Raising a lower bound a few operators at a time: 6 electrons in 5 orbitals of BCl at 2.10 Å

BCl, with its nuclei 2.10 Å apart along z. We keep 6 electrons in 5 atom-centred combinations of RHF/cc-pVDZ orbitals, and freeze the other 16. They are 1 = sp(B→Cl), 2 = sp(Cl→B), 3 = px(Cl), 4 = py(Cl), 5 = px(B).

Let a_p and b_p remove an up and a down electron from orbital p, and E_pq = a_p†a_q + b_p†b_q. Then H = Σ h_pq E_pq + ½ Σ (pq|rs) (E_pq E_rs − δ_qr E_ps) is defined by these rounded integrals, with h_pq = h_qp and (pq|rs) = (qp|rs) = (rs|pq). Any others are set to zero. That can drop small repulsion integrals. With that and the rounding, this H is only a model of the active space. Energies are in millihartree.
h11 = −1819, h22 = −2982, h33 = −2696, h44 = −2671, h55 = −1525, h12 = −288, h35 = −56
(11|11) = 553, (11|22) = 348, (11|33) = 272, (11|44) = 279, (11|55) = 456, (22|22) = 644, (22|33) = 499, (22|44) = 491, (22|55) = 272, (33|33) = 526, (33|44) = 457, (33|55) = 229, (44|44) = 502, (44|55) = 232, (55|55) = 486
(12|12) = 12, (13|13) = 3, (14|14) = 6, (15|15) = 34, (23|23) = 46, (24|24) = 45, (34|34) = 28, (35|35) = 2
(11|12) = 17, (22|12) = 26, (22|35) = 3, (33|12) = 8, (33|35) = −2, (44|12) = 9, (55|12) = 2, (55|35) = −6
(12|35) = 3, (13|15) = 4, (13|23) = 3, (14|24) = 5, (15|23) = 9, (23|25) = 3

E₀ is the lowest energy of this finite-basis H for N↑ = 3 up and N↓ = 3 down electrons. Write u_p = a_p†a_p and d_p = b_p†b_p for the occupations. ⟨H⟩ is linear in the moments, the expectation values of normal-ordered products, which make up the reduced density matrices (RDMs). As H is real, we can take the state to be real, so that a product and its adjoint have the same moment. We also average every state over exchanging up and down, so that ⟨d1⟩ = ⟨u1⟩ and so on. Minimizing ⟨H⟩ over all values of the moments that meet a chosen set of necessary conditions is a semidefinite program, and gives a lower bound (the variational 2-RDM method, or bootstrap).

The N-representability conditions that we impose are:
- Sum rules: ⟨(N↑ − 3)X⟩ = ⟨(N↓ − 3)X⟩ = 0, where X is 1, a_p†a_q or b_p†b_q.
- Box bounds: a product of occupations has a moment between 0 and 1, and any other moment is within ±0.5.
- ⟨A†A⟩ ≥ 0 for each single operator A that is a product of one or two creators or annihilators.
- The square O†O has ⟨O†O⟩ ≥ 0 for every real combination O of the operators in a chosen basis, so that their moment matrix ⟨A†B⟩ is positive semidefinite. It has a block for each way of changing N↑ and N↓, up to exchanging them: a†a (with b†b and 1), a†b, aa, ba, a†a†, a†b†, a and a†. Complete blocks give the P (pair), Q (hole pair) and G (particle–hole) conditions.

This H is small enough to diagonalize, so we do that first. To make a trial state, we take the main kets of the exact lowest state, and optimize and round their amplitudes. This trial state, which we don't normalize, gives an upper bound. In its kets, pq creates the singlet pair a_p†b_q† + a_q†b_p†, and pp creates a_p†b_p†.
ψ = 200|22 33 44⟩ + 148|12 33 44⟩ + 70|11 33 44⟩ + 61|22 35 44⟩ + 29|12 35 44⟩ + 9|11 35 44⟩ + 8|22 44 55⟩ − 3|11 22 33⟩ − 3|11 22 44⟩ + 3|12 44 55⟩
Its energy is U ≈ −9852.329, and its correlation energy, counted from the determinant of its most occupied natural orbitals, is 14.6. The orbitals hold 0.57, 1.43, 1.89, 2.00 and 0.11 electrons. By the gap we mean U minus the lower bound, and by a gain or loss a rise or fall of the lower bound. We also solve with complete blocks beforehand, and use that bound and E₀ to judge our progress and decide when to stop.

We start with the operators that come nearest to annihilating ψ, those whose ⟨A†A⟩ in ψ is under 0.5 times its average over all states with this number and spin:
Block a†a: u1, a1†a5, a2†a5, a3†a1, a3†a2, a3†a4, a3†a5, a4†a1, a4†a2, a4†a3, a4†a5, u5, d1, b1†b5, b2†b5, b3†b1, b3†b2, b3†b4, b3†b5, b4†b1, b4†b2, b4†b3, b4†b5, d5
Block a†b: all but a1†b1, a1†b2, a1†b3, a1†b4, a2†b2, a2†b3, a2†b4, a5†b1, a5†b2, a5†b3 and a5†b4
Block aa: a2a1, a5a1, a5a2, a5a3, a5a4
Block ba: b1a1, b5a1, b5a2, b5a3, b5a4, b1a5, b2a5, b3a5, b4a5, b5a5
Block a†a†: all but a1†a5† and a2†a5†
Block a†b†: all but a1†b1†, a1†b2†, a1†b5†, a2†b1†, a2†b5†, a5†b1†, a5†b2† and a5†b5†
Block a: a1, a5
Block a†: a3†, a4†
The bound is then −10171.

At each step we look for single operators or small groups that would rule out the current minimizer, and shortlist them, mainly by cheap estimates that use ψ. We try each candidate by solving again, and keep the one that raises the bound most per operator. Those that we show or work through are picked afterwards: the winner, and a sample that favours large gains and violations. Choices are made before rounding, and ties or very near ties are broken arbitrarily. Gains, losses and computed bounds follow from the rounded gaps, so a very small gain or loss shows as zero. Moments, matrix entries, weights and other diagnostics are each rounded from unrounded values, so they can disagree in the last digits, or show as zero when small. Numbers are computed in floating point unless they are called proved. Proved bounds are rounded outwards, and the windows between them come from the printed numbers, as do percentages. By the minimizer we mean the optimal moments, taken near their analytic centre if they aren't unique.

The dual solution is a certificate: it writes ⟨H⟩ as the bound plus nonnegative terms, such as weighted squares. A term's slack is its value in ψ, so the slacks add up to the gap and show where the bound, or ψ, falls short. In a tight certificate, an operator's square can therefore have a large weight only if the operator nearly annihilates ψ. A certificate's split into squares isn't unique, so squares that we quote in different places can come from different splits.

Step 1. The gap is 319. We try 31 candidates, and show 10.
Terms with most slack, taking at most one from each block: 693(0.5 − ⟨a1†a2⟩) has 41; 131(0.5 − ⟨a3†a5⟩) has 36; 24(0.5 + ⟨a1†b2†b1a2⟩) has 18.
(a) The minimizer has ⟨a1†b1†b2a2⟩ = −0.5 (0.15 in ψ; coefficient 24 in ⟨H⟩, counting every term with this moment), ⟨a1†b2†b1a2⟩ = −0.5 (0.24 in ψ; coefficient 24 in ⟨H⟩), ⟨u1⟩ = 0 (0.29 in ψ), ⟨u2⟩ = 1, ⟨u4⟩ = 1, ⟨u1u2⟩ = 0, ⟨u4a1†a2⟩ = 0.5 and ⟨d4a1†a2⟩ = 0.5. For O = b2†b1 + 0.6 a1†a2 − 0.6 u4 + 0.4 b1†b2,
⟨O†O⟩ = [⟨u1⟩ − ⟨u1u2⟩] + 0.52[⟨u2⟩ − ⟨u1u2⟩] + 0.36⟨u4⟩ + 1.2⟨a1†b1†b2a2⟩ − 1.68⟨d4a1†a2⟩ − 0.72⟨u4a1†a2⟩ + 0.48⟨a1†b2†b1a2⟩ = 0.88 (diagonal) − 2.04 (cross terms) = −1.16, against 0.25 in ψ.
Adding a1†a2, u4, b1†b2 and b2†b1 would constrain ⟨a1†a2⟩, ⟨a1†b2†b1a2⟩, ⟨a1†b1†b2a2⟩, ⟨d1a1†a2⟩ and 8 more, whose box-bound terms have slack 41 + 18 + 16 + 14 + 55 = 144. They gain 249.
(b) The minimizer has ⟨d2a1†a2⟩ = 0 (0.33 in ψ; coefficient 104 in ⟨H⟩), ⟨u2d2⟩ = 1 (0.48 in ψ), ⟨u1d2⟩ = 0 and ⟨a1†a2⟩ = 0.5. For O = a2†b1 − a2†b2,
⟨O†O⟩ = [⟨u1⟩ − ⟨u1d2⟩] + [⟨u2⟩ − ⟨u2d2⟩] − 2[⟨a1†a2⟩ − ⟨d2a1†a2⟩] = 0.00 + 0.00 − 1.00 = −1.00, against 0.07 in ψ.
Adding a2†b2 would constrain ⟨a1†a2⟩ and ⟨a2†b3†b2a5⟩, whose box-bound terms have slack 41 + 6 = 47. It gains 24.
(c) The minimizer has ⟨d1a1†a2⟩ = 0.5 (0.11 in ψ; coefficient 68 in ⟨H⟩) and ⟨u1d1⟩ = 0. For O = a1†b1 + a2†b1,
⟨O†O⟩ = [⟨u1⟩ − ⟨u1d1⟩] + [⟨u1⟩ − ⟨u1d2⟩] − 2⟨d1a1†a2⟩ = 0.00 + 0.00 − 1.00 = −1.00, against 0.07 in ψ.
Adding a1†b1 would constrain ⟨d1a1†a2⟩ and ⟨a1†b3†b1a5⟩, whose box-bound terms have slack 14 + 8 = 22. It gains 26.
Gains from other candidates: a2†a1 → 36; b2†b1 → 36; b2†b3 → 24; b2†b4 → 10; b1a2 → 18; a1†b2† → 34; a2†b1† → 34.
We keep a1†a2, u4, b1†b2 and b2†b1.

In tables, O combines the new operators, and perhaps some already in the basis, so that its square has a negative average at the minimizer.

Step 2. The gap is 69.8. We try 31 candidates, and show 11.
Slack in each block or other part of the certificate, leaving out any that rounds to zero: box bounds 41, a†a 13, ba 1, a†b† 15.
The off-diagonal moments that lower the minimizer's energy most, relative to ψ, are ⟨a1†a2⟩ = 0.463 (0.441 in ψ; coefficient −1152 in ⟨H⟩), ⟨a3†a5⟩ = 0.28 (0.22 in ψ; coefficient −224 in ⟨H⟩), ⟨a1†b2†b4a4⟩ = −0.5 (0.00 in ψ; coefficient 20 in ⟨H⟩) and ⟨a1†b3†b1a5⟩ = −0.5 (0.00 in ψ; coefficient 16 in ⟨H⟩).
The minimizer has ⟨a1†b3†b1a5⟩ = −0.5 (0.00 in ψ; coefficient 16 in ⟨H⟩), ⟨a2†b3†b2a5⟩ = −0.5 (0.00 in ψ; coefficient 12 in ⟨H⟩), ⟨u1⟩ = 0.34, ⟨u2⟩ = 0.68, ⟨u5⟩ = 0.10, ⟨u1d1⟩ = 0.05, ⟨u2d2⟩ = 0.37, ⟨u3d5⟩ = 0.09 and ⟨a1†b2†b1a2⟩ = 0.32. For O = a3†b5 − 0.7 a1†b1 − 0.7 a2†b2,
⟨O†O⟩ = [⟨u5⟩ − ⟨u3d5⟩] + 0.49[⟨u1⟩ − ⟨u1d1⟩] + 0.49[⟨u2⟩ − ⟨u2d2⟩] + 1.4⟨a1†b3†b1a5⟩ + 1.4⟨a2†b3†b2a5⟩ − 0.98⟨a1†b2†b1a2⟩ = 0.01 + 0.14 + 0.15 − 0.70 − 0.70 − 0.31 = −1.41, against less than 0.01 in ψ.
Adding a1†b1 and a2†b2 would constrain ⟨a1†b3†b1a5⟩ and ⟨a2†b3†b2a5⟩, whose box-bound terms have slack 8 + 6 = 14. They gain 27.7, and separately they gain 18.7 and 13.8.
Other candidates:
add | O | ⟨O†O⟩ | in ψ | gain
a1†a3 | b3†b1 + 0.9 a1†a3 + 0.9 b1†b5 | −1.2 | 0.58 | 17.0
a1†a4 | b4†b1 + 0.6 a1†a4 | −0.34 | 0.25 | 12.8
a2†a3 | b2†b5 + 0.7 a2†a3 | −0.54 | 0.15 | 12.8
b1†b3 | a3†a1 + 0.9 a1†a5 + 0.9 b1†b3 | −1.2 | 0.58 | 17.0
b2†b3 | a2†a5 + 0.7 b2†b3 | −0.54 | 0.15 | 12.8
a1†b1 | a3†b5 − 0.8 a1†b1 | −0.61 | 0.15 | 18.7
b1a3 | b5a1 + 0.7 b1a3 | −0.52 | 0.15 | 8.4
a1†b1†, a1†b2† | a4†b4† + 0.7 a1†b1† + 0.7 a1†b2† | −1.4 | 0.02 | 44.0
a1†b2† | a4†b4† + 0.7 a1†b2† | −0.56 | 0.12 | 32.9
a2†b1† | a4†b4† + 0.7 a2†b1† | −0.56 | 0.12 | 32.9
We keep a1†b2†, which puts a pair into sp(B→Cl) and sp(Cl→B). The operator a1†b2† + 1.6 a2†b2† puts an electron into the bonding combination of sp(B→Cl) and sp(Cl→B), φ1 + 1.6φ2 (where φ_p is orbital p), which already holds 0.99 up electrons. So its square averages to only 0.017 in ψ, against 0.24 for a1†b2† alone. The new certificate has a1†b2† in the square of a2†b2† + 0.37 a1†b2† + 0.09 a4†b4† + 0.05 a3†b3† + …, with weight 314, and its cross terms with a1†b2† supply −230 of the coefficient −1152 of ⟨a1†a2⟩ in ⟨H⟩.

Step 3. The gap is 36.9. We try 25 candidates, and show 9.
Off the diagonal, the energy is lowered most by ⟨a1†a2⟩ = 0.459 (0.441 in ψ; coefficient −1152 in ⟨H⟩), ⟨a1†b3†b1a5⟩ = −0.5 (0.00 in ψ; coefficient 16 in ⟨H⟩), ⟨a3†a5⟩ = 0.252 (0.221 in ψ; coefficient −224 in ⟨H⟩) and ⟨a2†b3†b2a5⟩ = −0.5 (0.00 in ψ; coefficient 12 in ⟨H⟩).
The minimizer has ⟨a1†b1†b3a3⟩ = −0.5 (−0.01 in ψ; coefficient 6 in ⟨H⟩), ⟨u1⟩ = 0.31, ⟨u3⟩ = 0.93 and ⟨u1u3⟩ = 0.30. For O = a3†a1 + 0.6 b1†b3,
⟨O†O⟩ = [⟨u1⟩ − ⟨u1u3⟩] + 0.36[⟨u3⟩ − ⟨u1u3⟩] + 1.2⟨a1†b1†b3a3⟩ = 0.01 + 0.23 − 0.60 = −0.36, against 0.24 in ψ.
Adding b1†b3 would constrain ⟨a1†b3†b1a5⟩ and ⟨a1†b1†b3a3⟩, whose box-bound terms have slack 8.0 + 3.0 = 11.0. It gains 9.6.
Other candidates:
add | O | ⟨O†O⟩ | in ψ | gain
a1†a3 | b3†b1 + 0.6 a1†a3 | −0.37 | 0.24 | 9.6
a5†a1 | b3†b1 + 0.8 a5†a1 | −0.61 | 0.19 | 8.9
b1†b4 | a4†a1 + 0.5 b1†b4 | −0.32 | 0.17 | 5.6
a1†b1 | a3†b5 − 0.8 a1†b1 | −0.64 | 0.15 | 8.1
a2†b2 | a3†b5 − 0.8 a2†b2 | −0.63 | 0.15 | 5.8
b1a3 | b5a1 + 0.7 b1a3 | −0.54 | 0.15 | 7.9
a1†b1† | a3†b3† + 0.6 a1†b1† | −0.44 | 0.17 | 11.1
a5†b1† | a1†b3† + 0.6 a5†b1† | −0.32 | 0.29 | 10.3
We keep a1†b1†, which puts a pair into sp(B→Cl). The operator a1†b1† + 1.6 a1†b2† puts an electron into the bonding combination of sp(B→Cl) and sp(Cl→B), φ1 + 1.6φ2, which already holds 0.99 down electrons. So its square averages to only 0.018 in ψ, against 0.48 for a1†b1† alone. The new certificate has a1†b1† in the square of a1†b2† + 0.78 a1†b1† + 0.1 a5†b3† − 0.1 a3†b5† + …, with weight 126, and its cross terms with a1†b1† supply −196 of the coefficient −1152 of ⟨a1†a2⟩ in ⟨H⟩.

Step 4. The gap is 25.80. We try 25 candidates, and show 8.
Off the diagonal, the energy is lowered most by ⟨a1†a2⟩ = 0.451 (0.441 in ψ; coefficient −1152 in ⟨H⟩), ⟨a1†b3†b1a5⟩ = −0.5 (0.00 in ψ; coefficient 16 in ⟨H⟩) and ⟨a3†a5⟩ = 0.254 (0.221 in ψ; coefficient −224 in ⟨H⟩).
The minimizer has ⟨a1†b3†b1a5⟩ = −0.5 (0.00 in ψ; coefficient 16 in ⟨H⟩), ⟨u1⟩ = 0.30, ⟨u1u3⟩ = 0.30 and ⟨u1u5⟩ = 0.01. For O = b3†b1 + 0.8 a5†a1,
⟨O†O⟩ = [⟨u1⟩ − ⟨u1u3⟩] + 0.64[⟨u1⟩ − ⟨u1u5⟩] + 1.6⟨a1†b3†b1a5⟩ = 0.00 + 0.19 − 0.80 = −0.61, against 0.19 in ψ.
Adding a5†a1 would constrain ⟨a1†b3†b1a5⟩, whose box-bound term has slack 8.0. It gains 9.15.
Other candidates:
add | O | ⟨O†O⟩ | in ψ | gain
b1†b3 | a1†a5 + 0.6 b1†b3 | −0.29 | 0.29 | 7.21
b5†b1 | a3†a1 + 0.8 b5†b1 | −0.61 | 0.19 | 9.15
b5†b3 | a3†a5 + 0.5 b5†b3 | −0.20 | 0.32 | 3.14
a1†b1 | a3†b5 − 0.8 a1†b1 | −0.64 | 0.15 | 8.13
b3a1 | b1a5 + 0.8 b3a1 | −0.60 | 0.19 | 8.25
a1†b5† | a3†b1† + 0.6 a1†b5† | −0.31 | 0.29 | 9.47
a5†b2† | a2†b3† + 0.8 a5†b2† | −0.61 | 0.19 | 8.16
We keep a1†b5†, which puts a pair into sp(B→Cl) and px(B). To see why a1†b3† and a1†b5† go together, note that a1†b3†|22 35 44⟩ = −a1†b5†|22 33 44⟩. These kets have amplitudes 61 and 200 in ψ, so they cancel in a1†b3† + 0.3 a1†b5†. Its square averages to 0.0038 in ψ, against 0.046 for a1†b3† alone. The new certificate has a1†b5† in the square of a2†b3† − 0.63 a1†b3† − 0.32 a1†b5† − 0.22 a3†b1†, with weight 111, and its cross terms with a1†b5† supply all of the coefficient 16 of ⟨a1†b3†b1a5⟩ in ⟨H⟩.

Step 5. The gap is 16.33. We try 25 candidates, and show 7.
Terms with most slack: 12(0.5 + ⟨a2†b3†b2a5⟩) has 6.0; the square of b2†b1 − 0.95 u4 + 0.52 d1 + 0.5 a3†a5 + … with weight 139 has 2.5; 4.0(0.5 + ⟨a3†b3†b5a5⟩) has 2.1.
(a) The minimizer has ⟨a2†b3†b2a5⟩ = −0.5 (0.00 in ψ; coefficient 12 in ⟨H⟩), ⟨u2⟩ = 0.70, ⟨u2u3⟩ = 0.64 and ⟨u2u5⟩ = 0.07. For O = b3†b2 + 0.6 a5†a2,
⟨O†O⟩ = [⟨u2⟩ − ⟨u2u3⟩] + 0.36[⟨u2⟩ − ⟨u2u5⟩] + 1.2⟨a2†b3†b2a5⟩ = 0.06 + 0.23 − 0.60 = −0.31, against 0.29 in ψ.
Adding a5†a2 would constrain ⟨a2†b3†b2a5⟩, whose box-bound term has slack 6.0. It gains 7.34.
(b) The minimizer has ⟨u3⟩ = 0.93, ⟨u5⟩ = 0.08, ⟨u2d3⟩ = 0.64 and ⟨u2d5⟩ = 0.08. For O = a3†b2† + 0.8 a2†b5†,
⟨O†O⟩ = [1 − ⟨u2⟩ − ⟨u3⟩ + ⟨u2d3⟩] + 0.64[1 − ⟨u2⟩ − ⟨u5⟩ + ⟨u2d5⟩] + 1.6⟨a2†b3†b2a5⟩ = 0.01 + 0.19 − 0.80 = −0.60, against 0.19 in ψ.
Adding a2†b5† would constrain ⟨a2†b3†b2a5⟩, whose box-bound term has slack 6.0. It gains 6.57.
Gains from other candidates: b5†b2 → 7.34; a1†b1 → 0.55; a2†b2 → 5.83; b3a2 → 5.75; a2†b1† → 1.77.
We keep a5†a2, which moves an electron from sp(Cl→B) to px(B). Note that a3†a1|12 35 44⟩ = −a5†a2|22 33 44⟩. These kets have amplitudes 29 and 200 in ψ, so they cancel in a3†a1 + 0.14 a5†a2. Its square averages to 0.0020 in ψ, against 0.0094 for a3†a1 alone. The new certificate has a5†a2 in the square of a3†a1 − 0.77 b3†b1 + 0.29 b3†b2 + 0.19 a5†a2 + …, with weight 110, and its cross terms with a5†a2 supply all of the coefficient 12 of ⟨a2†b3†b2a5⟩ in ⟨H⟩.

If a square averages to −v at the minimizer, forcing it up to zero should raise the bound by about kv²/2, where k is its stiffness. A new operator often gains more than that, since it allows other squares too. One extra solve gives the stiffness of every square: 1/k = gᵀ(∇²Φ)⁻¹g, where g is the gradient of that average with respect to the independent moments, and Φ = −μ Σ log det is the interior-point solver's barrier, summed over the blocks and scalar inequalities, at the central path's point with μ = gap/200. These estimates can be a poor guide, so we leave them out at steps where box bounds account for much of the gap, and out of a step's table, or its set of worked examples, if that has an estimate far above the gap.

Step 6. The gap is 8.99. We try 27 candidates, and show 9.
Slack by part: box bounds 2.1, a†a 3.7, a†b 0.1, ba 0.7, a†b† 2.4.
Terms with most slack: the square of u4 − 0.99 b2†b1 − 0.53 d1 − 0.5 a3†a5 + … with weight 143 has 2.6; 4.0(0.5 + ⟨a3†b3†b5a5⟩) has 2.1; the square of a2†b2† + 0.45 a4†b4† + 0.39 a3†b3† + 0.24 a1†b2† + … with weight 262 has 1.0.
(a) The minimizer has ⟨u2d5⟩ = 0.073 (0.046 in ψ) and ⟨a1†a2⟩ = 0.448 (0.441 in ψ; coefficient −1152 in ⟨H⟩). For A = b2†b1, B = d2, C = u5 and D = u1,
⟨A†A⟩ = ⟨u1⟩ − ⟨u1u2⟩ = 0.297
⟨A†B⟩ = ⟨a1†a2⟩ = 0.4483, ⟨B†B⟩ = ⟨u2⟩ = 0.703
⟨A†C⟩ = ⟨d5a1†a2⟩ = 0.019, ⟨B†C⟩ = ⟨u2d5⟩ = 0.073, ⟨C†C⟩ = ⟨u5⟩ = 0.081
⟨A†D⟩ = ⟨d1a1†a2⟩ = 0.108, ⟨B†D⟩ = ⟨u1d2⟩ = 0.251, ⟨C†D⟩ = ⟨u1u5⟩ = 0.011, ⟨D†D⟩ = ⟨u1⟩ = 0.30
So O = A − 0.8B + 0.4C + 0.3D has ⟨O†O⟩ = −0.015, against 0.013 in ψ.
Adding d2 would give the enlarged matrix the lowest eigenvalue −0.014, whose eigenvector's square has stiffness 34000, which suggests a gain of 3.3. It gains 4.56.
(b) The minimizer has ⟨a3†b3†b5a5⟩ = −0.5 (0.02 in ψ; coefficient 4 in ⟨H⟩), ⟨u3⟩ = 0.93, ⟨u5⟩ = 0.08, ⟨u3d3⟩ = 0.87 and ⟨u5d5⟩ = 0.01. For O = a3†b3† + 0.5 a5†b5†,
⟨O†O⟩ = [1 − 2⟨u3⟩ + ⟨u3d3⟩] + 0.25[1 − 2⟨u5⟩ + ⟨u5d5⟩] + ⟨a3†b3†b5a5⟩ = 0.01 + 0.21 − 0.50 = −0.28, against 0.25 in ψ.
Adding a5†b5† would give eigenvalue −0.29 and stiffness 560, so we expect 24, except that a gain can't exceed the gap. It gains 2.10.
(c) The minimizer has ⟨u3u5⟩ = 0.01. For O = b3†b5 + 0.5 a5†a3,
⟨O†O⟩ = [⟨u5⟩ − ⟨u3u5⟩] + 0.25[⟨u3⟩ − ⟨u3u5⟩] + ⟨a3†b3†b5a5⟩ = 0.07 + 0.23 − 0.50 = −0.20, against 0.32 in ψ.
Adding a5†a3 would give eigenvalue −0.27 and stiffness 610, so we expect 22, except that a gain can't exceed the gap. It gains 2.20.
Gains from other candidates: a2†a4 → 0.25; u3 → 1.16; a5†a1 → 0.45; b2†b3 → 0.15; a5†b3 → 2.08; b3a3 → 2.12.
We keep d2, which counts the down electrons in sp(Cl→B). The operator d2 − 1.6 b2†b1 takes an electron from the antibonding combination of sp(Cl→B) and sp(B→Cl), φ2 − 1.6φ1, which holds only 0.010 down electrons. So its square averages to only 0.035 in ψ, against 0.71 for d2 alone. The new certificate has d2 in the square of b2†b1 − 0.82 d2 + 0.36 u5 + 0.35 d1 + …, with weight 400, and its cross terms with d2 supply −654 of the coefficient −1152 of ⟨a1†a2⟩ in ⟨H⟩.

Step 7. The gap is 4.43. We try 24 candidates, and show 10.
Terms with most slack: 4.0(0.5 + ⟨a3†b3†b5a5⟩) has 2.1; the square of b3†b5 − 0.69 d1 + 0.47 a3†a5 − 0.36 d2 + … with weight 133 has 0.5.
Off the diagonal, the energy is lowered most by ⟨a3†b3†b5a5⟩ = −0.5 (0.02 in ψ; coefficient 4 in ⟨H⟩), ⟨a3†a5⟩ = 0.230 (0.221 in ψ; coefficient −224 in ⟨H⟩), ⟨a1†b2†b1a2⟩ = 0.19 (0.24 in ψ; coefficient 24 in ⟨H⟩) and ⟨a1†b1†b5a5⟩ = −0.012 (0.000 in ψ; coefficient 68 in ⟨H⟩).
add | O | ⟨O†O⟩ | in ψ | gain
a2†a1 | b2†b1 + 0.9 a2†a1 − 0.7 d2 − 0.5 u4 + 0.4 a1†a2 | −0.044 | 0.041 | 0.27
a5†a3 | b3†b5 + 0.5 a5†a3 | −0.21 | 0.32 | 2.49
b2†b3 | a2†a5 + b1†b5 + 0.5 a1†a5 + 0.5 b2†b3 | −0.018 | 0.0029 | 0.22
b5†b1 | a3†a2 + b3†b2 + 0.4 b5†b1 + 0.3 a5†a2 | −0.015 | 0.0042 | 0.50
a1†b2 | a3†b5 − 0.8 a2†b1 − 0.3 a1†b2 | −0.013 | 0.0035 | 0.20
a1†b3 | a2†b5 − 0.4 a1†b5 + 0.2 a1†b3 | −0.0032 | 0.0032 | 0.20
a5†b3 | a3†b5 − 0.5 a5†b3 | −0.28 | 0.25 | 2.10
b1a3 | b1a5 − 0.2 b1a3 | −0.0046 | 0.00037 | 0.36
b3a3 | b5a5 + 0.5 b3a3 | −0.28 | 0.25 | 2.11
a5†b5† | a3†b3† + 0.5 a5†b5† | −0.28 | 0.25 | 2.11
We keep a5†a3, which moves an electron from px(Cl) to px(B).

Step 8. The gap is 1.935. We try 30 candidates, and show 10.
Slack by part: a†a 0.89, a†b 0.16, ba 0.42, a†b† 0.47.
Terms with most slack: the square of b3†b5 − 0.81 d1 + 0.8 a3†a5 − 0.5 d2 + … with weight 111 has 0.37; the square of b5a5 + 0.18 b1a1 − 0.06 b5a3 − 0.06 b3a5 with weight 194 has 0.31; the square of a3†b3† + 0.86 a4†b4† + 0.21 a2†b2† + 0.05 a5†b3† + … with weight 210 has 0.20.
(a) The minimizer has ⟨a1†b3†b1a5⟩ = −0.04 (0.00 in ψ; coefficient 16 in ⟨H⟩). For A = a3†a1, B = b3†b2, C = b5†b1 and D = a5†a2,
⟨A†A⟩ = ⟨u1⟩ − ⟨u1u3⟩ = 0.010
⟨A†B⟩ = ⟨a1†b3†b2a3⟩ = 0.003, ⟨B†B⟩ = ⟨u2⟩ − ⟨u2u3⟩ = 0.049
⟨A†C⟩ = ⟨a1†b3†b1a5⟩ = −0.038, ⟨B†C⟩ = −⟨a1†a3†a5a2⟩ = −0.113, ⟨C†C⟩ = ⟨u1⟩ − ⟨u1u5⟩ = 0.279
⟨A†D⟩ = −⟨a1†a5†a3a2⟩ = −0.081, ⟨B†D⟩ = ⟨a2†b3†b2a5⟩ = 0.02, ⟨C†D⟩ = ⟨a1†b5†b2a5⟩ = 0.00, ⟨D†D⟩ = ⟨u2⟩ − ⟨u2u5⟩ = 0.66
So O = A + 0.7B + 0.4C + 0.1D has ⟨O†O⟩ = −0.018, against 0.0052 in ψ.
Adding b5†b1 would give eigenvalue −0.014 and stiffness 1500, so we expect 0.15. It gains 0.476.
(b) The minimizer has ⟨a1†b3†b1a5⟩ = −0.038 (0.00 in ψ; coefficient 16 in ⟨H⟩), ⟨u1⟩ = 0.289, ⟨u5⟩ = 0.060, ⟨u1d1⟩ = 0.05, ⟨u1d2⟩ = 0.237, ⟨u3d5⟩ = 0.058, ⟨d1a1†a2⟩ = 0.112 and ⟨a1†b3†b2a5⟩ = −0.006. For O = a3†b5 − 0.8 a2†b1 − 0.5 a1†b1,
⟨O†O⟩ = [⟨u5⟩ − ⟨u3d5⟩] + 0.64[⟨u1⟩ − ⟨u1d2⟩] + 0.25[⟨u1⟩ − ⟨u1d1⟩] + 1.6⟨a1†b3†b2a5⟩ + ⟨a1†b3†b1a5⟩ − 0.8⟨d1a1†a2⟩ = 0.002 + 0.033 + 0.060 − 0.010 − 0.038 − 0.090 = −0.043, against 0.0052 in ψ.
Adding a1†b1 would give eigenvalue −0.023 and stiffness 1100, so we expect 0.29. It gains 0.282.
Gains from other candidates: a2†a3 → 0.240; a5†a1 → 0.409; a3a1 → 0.069; b3a1 → 0.053; b3a1 and b1a3 → 0.370; b2a2 → 0.148; b3a3 → 0.078; a5†b1† → 0.089.
We keep b5†b1, which moves an electron from sp(B→Cl) to px(B). Note that b3†b2|22 35 44⟩ = −b5†b1|12 33 44⟩. These kets have amplitudes 61 and 148 in ψ, so they cancel in b3†b2 + 0.41 b5†b1. Its square averages to 0.00028 in ψ, against 0.047 for b3†b2 alone. The new certificate has b5†b1 in the square of b3†b1 + 0.69 b3†b2 + 0.49 b5†b1 + 0.25 a3†a2 + …, with weight 90, and its cross terms with b5†b1 supply 22 of the coefficient 36 of ⟨a1†b3†b2a5⟩ in ⟨H⟩.

Step 9. The gap is 1.459. We try 29 candidates, and show 7.
Off the diagonal, the energy is lowered most by ⟨a3†a5⟩ = 0.226 (0.221 in ψ; coefficient −224 in ⟨H⟩), ⟨a1†b1†b5a5⟩ = −0.008 (0.000 in ψ; coefficient 68 in ⟨H⟩), ⟨a2†b2†b3a3⟩ = −0.006 (−0.002 in ψ; coefficient 92 in ⟨H⟩) and ⟨a1†b2†b1a2⟩ = 0.223 (0.236 in ψ; coefficient 24 in ⟨H⟩).
add | lowest eigenvector of the enlarged matrix | eigenvalue −v | eigenvector's square in ψ | k | kv²/2 | gain
a2†a3 | 0.6 a1†a5 + 0.5 b3†b2 − 0.5 b3†b1 + 0.3 a2†a3 + … | −0.0072 | 0.00090 | 8200 | 0.21 | 0.408
a5†a1 | 0.6 b3†b2 + 0.5 a5†a1 + 0.3 b3†b1 + 0.3 b5†b1 + … | −0.012 | 0.0022 | 2200 | 0.16 | 0.307
b1†b3 | 0.7 a3†a1 − 0.5 b1†b5 − 0.4 a3†a2 + 0.2 b1†b3 + … | −0.0048 | 0.0016 | 7500 | 0.086 | 0.181
a1†b1 | 0.7 a3†b5 − 0.7 a2†b1 − 0.3 a1†b1 + 0.07 a5†b5 + … | −0.011 | 0.0004 | 4500 | 0.27 | 0.232
b2a1 | 0.7 b1a1 + 0.6 b5a5 − 0.3 b2a1 − 0.03 b5a3 + … | −0.010 | 0.0003 | 7800 | 0.39 | 0.360
b1a2 | 0.7 b1a1 + 0.6 b5a5 − 0.3 b1a2 − 0.03 b5a3 + … | −0.010 | 0.0003 | 7800 | 0.39 | 0.360
a5†b1†, a5†b2† | 0.6 a5†b2† + 0.5 a1†b3† − 0.4 a2†b3† + 0.4 a5†b1† + … | −0.010 | 0.0051 | 1900 | 0.10 | 0.383
We keep a2†a3, which moves an electron from px(Cl) to sp(Cl→B). Note that a1†a5|22 35 44⟩ = −a2†a3|12 33 44⟩. These kets have amplitudes 61 and 148 in ψ, so they cancel in a1†a5 + 0.41 a2†a3. Its square averages to 0.00016 in ψ, against 0.046 for a1†a5 alone. The new certificate has a2†a3 in the square of b3†b2 + 0.83 a1†a5 + 0.4 a3†a2 + 0.37 a2†a3 + …, with weight 65, and its cross terms with a2†a3 supply 48 of the coefficient 92 of ⟨a2†b2†b3a3⟩ in ⟨H⟩.

Step 10. The gap is 1.051. We try 30 candidates, and show 10.
Terms with most slack: the square of a3†a5 − 0.65 d1 + 0.5 b3†b5 − 0.41 b2†b1 + … with weight 112 has 0.28; the square of a2†b3† + 0.38 a1†b3† + 0.17 a3†b2† + … with weight 131 has 0.08.
Off the diagonal, the energy is lowered most by ⟨a3†a5⟩ = 0.226 (0.221 in ψ; coefficient −224 in ⟨H⟩), ⟨a1†b5†b1a5⟩ = −0.004 (0.000 in ψ; coefficient 68 in ⟨H⟩), ⟨a1†b1†b5a5⟩ = −0.004 (0.000 in ψ; coefficient 68 in ⟨H⟩) and ⟨a2†b2†b4a4⟩ = −0.0049 (−0.0021 in ψ; coefficient 90 in ⟨H⟩).
add | eigenvector | −v | in ψ | k | kv²/2 | gain
a1†a3 | 0.7 a2†a5 − 0.4 b2†b5 − 0.4 a2†a3 − 0.2 a1†a3 + … | −0.0012 | 0.00048 | 31000 | 0.022 | 0.083
u3 | 0.5 d1 − 0.5 u3 + 0.5 b2†b1 + 0.3 a3†a5 + … | −0.00090 | 0.00020 | 120000 | 0.049 | 0.078
a5†a1 | 0.5 b3†b2 + 0.5 a5†a1 + 0.4 a3†a1 + 0.4 b3†b1 + … | −0.0063 | 0.0012 | 8300 | 0.16 | 0.343
b1†b4 | 0.9 a4†a1 − 0.5 a4†a2 − 0.08 b4†b2 + 0.024 b1†b4 + … | −0.00041 | 0.00016 | 410000 | 0.034 | 0.055
b2†b3 | 0.6 a1†a5 + 0.5 b1†b5 − 0.3 b2†b5 + 0.3 b2†b3 + … | −0.0047 | 0.00035 | 12000 | 0.13 | 0.183
b5†b2 | 0.5 b5†b1 + 0.5 b3†b1 + 0.5 a3†a2 − 0.3 b5†b2 + … | −0.0029 | 0.0027 | 11000 | 0.046 | 0.210
a1†b1 | 0.7 a3†b5 − 0.7 a2†b1 − 0.3 a1†b1 − 0.06 a3†b3 + … | −0.0071 | 0.00036 | 8800 | 0.22 | 0.212
b2a1 | 0.8 b1a1 + 0.6 b5a5 − 0.3 b2a1 + … | −0.0044 | 0.00033 | 12000 | 0.12 | 0.141
a2†b5†, a5†b2† | 0.5 a3†b1† + 0.5 a2†b5† + 0.4 a2†b3† − 0.3 a5†b2† + … | −0.0058 | 0.0011 | 5700 | 0.10 | 0.379
a5†b1†, a5†b2† | 0.6 a5†b2† + 0.5 a1†b3† + 0.5 a3†b2† + 0.3 a5†b1† + … | −0.0043 | 0.0026 | 16000 | 0.15 | 0.311
We keep a5†a1, which moves an electron from sp(B→Cl) to px(B). Note that a3†a1|12 35 44⟩ = −a5†a1|12 33 44⟩. These kets have amplitudes 29 and 148 in ψ, so they cancel in a3†a1 + 0.2 a5†a1. Its square averages to 0.00046 in ψ, against 0.0094 for a3†a1 alone. The new certificate has a5†a1 in the square of a3†a1 + 0.37 a1†a5 + 0.29 a5†a1 + 0.12 b3†b2 + …, with weight 338, and its cross terms with a5†a1 supply 24 of the coefficient 36 of ⟨a1†b3†b2a5⟩ in ⟨H⟩.

Step 11. The gap is 0.708. We try 29 candidates, and show 11.
Slack by part: a†a 0.44, a†b 0.08, ba 0.03, a†a† 0.01, a†b† 0.15.
Terms with most slack: the square of b2†b1 + 0.9 d1 + 0.41 u1 − 0.37 u4 + … with weight 265 has 0.18; the square of a4†b4† + 0.48 a2†b2† + 0.35 a1†b2† + 0.15 a3†b3† + … with weight 308 has 0.08.
(a) The minimizer has ⟨d5a1†a2⟩ = 0.0186 (0.0206 in ψ; coefficient 8 in ⟨H⟩) and ⟨a3†a5⟩ = 0.2241 (0.2213 in ψ; coefficient −224 in ⟨H⟩). For A = a1†b5, B = a2†b5 and C = a2†b3,
⟨A†A⟩ = ⟨u5⟩ − ⟨u1d5⟩ = 0.0475
⟨A†B⟩ = −⟨d5a1†a2⟩ = −0.0186, ⟨B†B⟩ = ⟨u5⟩ − ⟨u2d5⟩ = 0.0101
⟨A†C⟩ = −⟨a1†b3†b5a2⟩ = −0.1144, ⟨B†C⟩ = ⟨a3†a5⟩ − ⟨d2a3†a5⟩ = 0.0509, ⟨C†C⟩ = ⟨u3⟩ − ⟨u2d3⟩ = 0.279
So O = A − B + 0.6C has ⟨O†O⟩ = −0.0031, against 0.00064 in ψ.
Adding a2†b3 would give eigenvalue −0.0014 and stiffness 110000, so we expect 0.11. It gains 0.082.
(b) The minimizer has ⟨a3†a5⟩ = 0.2241 (0.2213 in ψ; coefficient −224 in ⟨H⟩). For A = a2†b3†, B = a2†b5† and C = a1†b5†,
⟨A†A⟩ = 1 − ⟨u2⟩ − ⟨u3⟩ + ⟨u2d3⟩ = 0.0086
⟨A†B⟩ = −⟨a3†a5⟩ + ⟨d2a3†a5⟩ = −0.0509, ⟨B†B⟩ = 1 − ⟨u2⟩ − ⟨u5⟩ + ⟨u2d5⟩ = 0.277
⟨A†C⟩ = ⟨a1†b5†b3a2⟩ = 0.0718, ⟨B†C⟩ = −⟨a1†a2⟩ + ⟨d5a1†a2⟩ = −0.423, ⟨C†C⟩ = 1 − ⟨u1⟩ − ⟨u5⟩ + ⟨u1d5⟩ = 0.665
So O = A + 0.5B + 0.2C has ⟨O†O⟩ = −0.0023, against 0.00040 in ψ.
Adding a2†b5† would give eigenvalue −0.0031 and stiffness 8900, so we expect 0.043. It gains 0.199.
Gains from other candidates: the constant → 0.174; a2†a1 → 0.094; u3 → 0.059; b1†b4 → 0.037; d3 → 0.152; b2a1 and b1a2 → 0.136; b1a2 → 0.077; a2†b1† → 0.077; a5†b2† → 0.091.
We keep a2†b5†, which puts a pair into sp(Cl→B) and px(B). The operator a2†b5† + 0.6 a1†b5† puts an electron into the bonding combination of sp(Cl→B) and sp(B→Cl), φ2 + 0.6φ1, which already holds 0.99 up electrons. So its square averages to only 0.013 in ψ, against 0.28 for a2†b5† alone. The new certificate has a2†b5† in the square of a2†b3† + 0.46 a2†b5† − 0.16 a1†b3† + 0.14 a1†b5† + …, with weight 157, and its cross terms with a2†b5† supply −143 of the coefficient −224 of ⟨a3†a5⟩ in ⟨H⟩.

Step 12. The gap is 0.509. We try 30 candidates, and show 6.
Slack by part: a†a 0.33, a†b 0.01, ba 0.04, a†b† 0.13.
Off the diagonal, the energy is lowered most by ⟨a3†a5⟩ = 0.2230 (0.2213 in ψ; coefficient −224 in ⟨H⟩), ⟨a1†b2†b1a2⟩ = 0.221 (0.236 in ψ; coefficient 24 in ⟨H⟩) and ⟨a1†b1†b5a5⟩ = −0.0036 (−0.0002 in ψ; coefficient 68 in ⟨H⟩).
add | eigenvector | −v | in ψ | k | kv²/2 | gain
a1†a4 | 0.9 b4†b1 − 0.3 b4†b2 − 0.1 a4†a2 + 0.02 a1†a4 + … | −0.00026 | 0.00010 | 890000 | 0.030 | 0.045
a2†a1 | 0.5 b2†b1 + 0.5 a2†a1 − 0.4 d2 + 0.4 u1 + … | −0.0067 | 0.0013 | 2400 | 0.054 | 0.102
b2†b4 | a4†a1 − 0.2 a4†a2 − 0.1 b4†b2 − 0.03 b2†b4 + … | −0.00030 | 0.000090 | 900000 | 0.041 | 0.058
a2†b3 | 0.8 a1†b5 − 0.5 a2†b5 + 0.4 a2†b3 + … | −0.0013 | 0.00024 | 89000 | 0.075 | 0.067
b2a1, b1a2 | 0.9 b1a1 + 0.3 b5a5 − 0.2 b2a1 − 0.2 b1a2 + … | −0.0036 | 0.00045 | 19000 | 0.12 | 0.117
b1a3 | 0.7 b2a5 + 0.6 b1a5 − 0.4 b1a3 + 0.2 b5a1 + … | −0.0010 | 0.00027 | 93000 | 0.047 | 0.052
We keep a2†a1, which moves an electron from sp(B→Cl) to sp(Cl→B).

With 15 operators added, the bound is −9852.736 and the gap is 0.407. We stop here, because little is left to gain in this way.

To judge what completing one block would gain, we can add up kv²/2 over the negative eigenvectors that it would have at the last minimizer:
block | lowest eigenvalue | Σ kv²/2 | gain
a†a | −0.00049 | 0.084 | 0.118
a†b | −0.00072 | 0.076 | 0.105
aa | 0.0001 | 0 | 0.000
ba | −0.0023 | 0.004 | 0.085
a†a† | −0.000011 | <0.001 | 0.000
a†b† | −0.00017 | 0.006 | 0.040
Completing every block, which gives all of P, Q and G, would leave a gap of 0.208. Adding the T1 and T2 conditions as well, ⟨O†O + OO†⟩ ≥ 0 for every cubic O, would leave 0.142.

To see which of the first 11 choices still matter, we take each out of the final basis in turn:
operators | gain when added | loss if removed now
a1†a2, u4, b1†b2, b2†b1 | 249 | 30.3
a1†b2† | 32.9 | 12.91
a1†b1† | 11.1 | 9.09
a1†b5† | 9.47 | 0.067
a5†a2 | 7.34 | 0.145
d2 | 4.56 | 2.132
a5†a3 | 2.49 | 2.105
b5†b1 | 0.476 | 0.292
a2†a3 | 0.408 | 0.274
a5†a1 | 0.343 | 0.372
a2†b5† | 0.199 | 0.207

The sum-of-squares certificate for the conditions that we chose, rounded to rational numbers and verified in exact arithmetic, proves E₀ ≥ −9852.736. These are some of its main squares:
weight | operator | slack
421 | b2†b1 − 0.58 d2 + 0.54 d1 − 0.3 b1†b2 + … | 0.050
376 | a3†a1 + 0.5 a1†a5 + 0.44 a2†a5 + 0.33 a5†a1 + … | 0.089
303 | a2†b3† + 0.21 a2†b5† + 0.18 a1†b3† + 0.1 a3†b2† + … | 0.013
175 | a2†b2† + 0.78 a1†b2† + 0.23 a1†b1† − 0.07 a5†b3† + … | 0.013
160 | a3†a5 + 0.7 u1 + 0.5 u5 + 0.49 a2†a1 + … | 0.035
81 | b3†b5 + 0.88 u1 + 0.63 a2†a1 − 0.63 u4 + … | 0.050

With the trial state, we have proved −9852.736 ≤ E₀ ≤ −9852.328, a window of 0.408, or 2.8% of ψ's correlation energy. Our earlier diagonalization gave E₀ ≈ −9852.471, so the lower bound is off by 0.265 and the upper by 0.143.